Quantum free energy of a sextic well with a negative quartic term at T = 1/4

With ħ and Boltzmann's constant 1, H = p²/2 + V on the whole line, and V = x⁶ − (3/2)x⁴. Bound F = −T ln Z, where Z = tr e^(−H/T).

Bounds are rounded outwards (lower ones down, upper ones up), and the gaps between them come from the printed numbers, unless stated otherwise.

Take a Gaussian state centred at 0 with variances 3/10 in x and 5/6 in p. By Wick, ⟨x⁶⟩ = 81/200 and ⟨x⁴⟩ = 27/100, so ⟨H⟩ = 5/12 + 81/200 − 81/200 = 5/12. The variances' product is (n + ½)² = 1/4, and that Bose occupation n gives the entropy S = (n + 1)ln(n + 1) − n ln n = 0. Any state has ⟨H⟩ − TS ≥ F (Gibbs–Bogoliubov), so F ≤ 0.4167.

Oscillator states |n⟩ of frequency 5/3 have ⟨H⟩ = (27/50)n³ + (331/300)n + 5/12, whose lowest values are 0.417, 2.060, 6.943, 18.307, 39.390. By Peierls's inequality their Boltzmann factors sum to at most Z, so all those with n ≤ 39 together give F ≤ 0.4164.

From below, V = (51/256)x² − 1445/2048 + P with P = (x² + 5/8)(x² − 17/16)² ≥ 0. Dropping P lowers every level, and leaves a harmonic well with floor −1445/2048 and ω² = 51/128. The floor plus T ln(2 sinh(ω/2T)), about −0.7056 + 0.2947, gives F ≥ −0.4109.

Golden–Thompson, tr e^(A+B) ≤ tr e^A e^B, puts F above its classical value: Z ≤ √(T/2π) ∫e^(−V/T). The first factor is 0.19947, and interval arithmetic puts the integral at most 7.068, so F ≥ −0.0859. Keeping ω²x²/2 with the kinetic energy, for ω = 2/3, Mehler's kernel gives Z ≤ √(ω/(2π sinh(ω/T))) ∫exp((κx² − V)/T) with κ = ω²/2 − Tω tanh(ω/2T) ≈ 0.07721. The first factor is 0.1217, and with κ unrounded the integral is at most 8.995, so F ≥ −0.0227.

Jensen's inequality for paths about their centroid (Feynman–Hibbs) smears V with variance 1/(12T) = 1/3 into x⁶ + (7/2)x⁴ + 2x² + 1/18. The same formula then bounds Z from below, with an integral of at least 0.4511, so F ≤ 0.6021. Binding paths to their centroid with frequency ω = 7/4 (Feynman–Kleinert) cuts the variance to v = (T/ω²)(u coth u − 1) ≈ 0.204603, where u = ω/2T, and adds T ln(sinh u/u) − ω²v/2 ≈ 0.074996. The potential is then about x⁶ + 1.569x⁴ + 0.04238x² + 0.01509. Unrounded, it gives an integral of at least 1.0048, so F ≤ 0.4019.

Another split, picked for its gap in a larger basis, is V = (9/4)x² − 27/8 + P with P = (x² + 3/2)(x² − 3/2)². Now keep P, and let Π project on the harmonic well's lowest states. The levels of ΠHΠ bound F from above. Replacing P by the smaller PΠ(ΠPΠ)⁻¹ΠP (Bazley–Fox) bounds it from below, and changes only finitely many harmonic levels, so the rest sum exactly. Gaps are relative to the estimated mean energy above V's minimum, Δ ≈ 0.815.
states | F ≥ | F ≤ | gap/Δ | time
2 | 0.208 | 0.475 | 33% | <0.01 s
4 | 0.220 | 0.377 | 19% | <0.01 s
6 | 0.288 | 0.318 | 3.7% | <0.01 s
8 | 0.298 | 0.317 | 2.3% | <0.01 s
12 | 0.3010 | 0.3033 | 0.28% | <0.01 s
16 | 0.30209 | 0.30275 | 0.081% | <0.01 s
24 | 0.302285 | 0.302317 | 0.0039% | <0.01 s
32 | 0.3022917 | 0.3022952 | 0.00043% | <0.01 s
With 12 states the first levels lie in [0.303, 0.306], [1.478, 1.489], [3.65, 3.69], [6.51, 6.61], [9.88, 10.27]. With the first split, 12 states would leave an unrounded gap of 26% of Δ.

These are the bounds on F over a range of temperatures, with each simple method's parameters chosen anew.
T | harmonic: F ≥ | classical: F ≥ | Mehler: F ≥ | 32 states | Gaussian: F ≤ | Peierls: F ≤ | Hibbs: F ≤ | Kleinert: F ≤
1 | −0.997 | −0.254 | −0.186 | [0.008, 0.009] | 0.244 | 0.197 | 0.061 | 0.046
1/2 | −0.546 | −0.059 | 0.007 | [0.258, 0.259] | 0.401 | 0.396 | 0.372 | 0.330
1/4 | −0.411 | −0.086 | −0.023 | [0.302, 0.303] | 0.417 | 0.417 | 0.603 | 0.402
1/8 | −0.380 | −0.188 | −0.126 | [0.304, 0.305] | 0.417 | 0.417 | 2.914 | 0.415
1/16 | −0.378 | −0.296 | −0.224 | [0.304, 0.305] | 0.417 | 0.417 | 27.883 | 0.417